Stability against breakup of charges (+3, +3, −2, −2) of masses (5, 5, 1, 1)

Four point charges move in continuous three-dimensional space, with H = Σ pᵢ²/2mᵢ + Σᵢ<ⱼ qᵢqⱼ/rᵢⱼ and ħ = 1. Particles 1 to 4 have charges +3, +3, −2, −2 and masses 5, 5, 1, 1. E is the bottom of the spectrum, at zero total momentum, with identical particles symmetric in space. Labels such as 13 name groups of particles. Is there a bound state, and by how much?

All bounds are rounded outwards (lower ones down, upper ones up). Percentages come from the printed numbers and, except the first trial function's, are rounded down.

By the HVZ theorem the continuum starts at the lowest breakup into two fragments. A trial energy proves binding only against lower bounds on those. A fragment with no attraction counts as 0, and a pair with attraction −g/r and ν = 1/mᵢ + 1/mⱼ has −g²/(2ν). Triples are bounded below by a verified local energy (Barta) or by their pairs. Upper bounds come from Gaussians or from their own breakups. Rounded outwards:
13, 14, 23, 24: g = 6, ν = 1.2, energy −15
123, 124: [−15.021, −15.000], not shown to be below its pair 13
134, 234: [−19.455, −19.402], at least 29% below its pair 13

The breakups, up to symmetry, are:
fragments | their charges | energy
13 + 24 | +1, +1 | −30
134 + 2 | −1, +3 | [−19.455, −19.402]
123 + 4 | +4, −2 | [−15.021, −15.000]
12 + 34 | +6, −4 | 0
The lowest is 13 + 24.

A first trial function is exp(−Σ aᵢⱼrᵢⱼ²), with a₁₃ = a₁₄ = a₂₃ = a₂₄ = 2.7 and the rest zero. Its kinetic energy is (3/2)Σaν ≈ (3/2)(4 × 2.7 × 1.2) ≈ 19.4. Each ⟨1/r⟩ is √(8/(πΩ)), where Ω is the pair's resistance in a network of conductances aᵢⱼ: Ω₁₂ = 0.3704, Ω₁₃ = Ω₁₄ = Ω₂₃ = Ω₂₄ = 0.2778, Ω₃₄ = 0.3704. The potential energy is 9 × 2.622 − 24 × 3.028 + 4 × 2.622 ≈ −38.6. The total, about −19.2, is 36% short of −30.000.

Sums of such Gaussians, symmetrized and with every aᵢⱼ locally optimized as a random search adds terms, under a growing cap on their widths, give in ball arithmetic the upper bounds U. Margins are relative, and rounded down.
Gaussians | U | margin below −30.000 | seconds
1 | −26.7 | −11.0% | 0.08
3 | −29.3 | −2.34% | 0.3
8 | −29.7 | −1.00% | 0.9
20 | −29.828 | −0.574% | 1.9
60 | −29.895 | −0.350% | 4.2
200 | −29.970 | −0.100% | 20

The best U stays 0.030 above the fragments' upper bound, with ⟨r₃₄⟩ = 38 in the last trial state. So no binding is found, though these bounds don't exclude it. A separate splitting of H into triples gives E ≥ −33.49, so the binding energy is at most 3.49.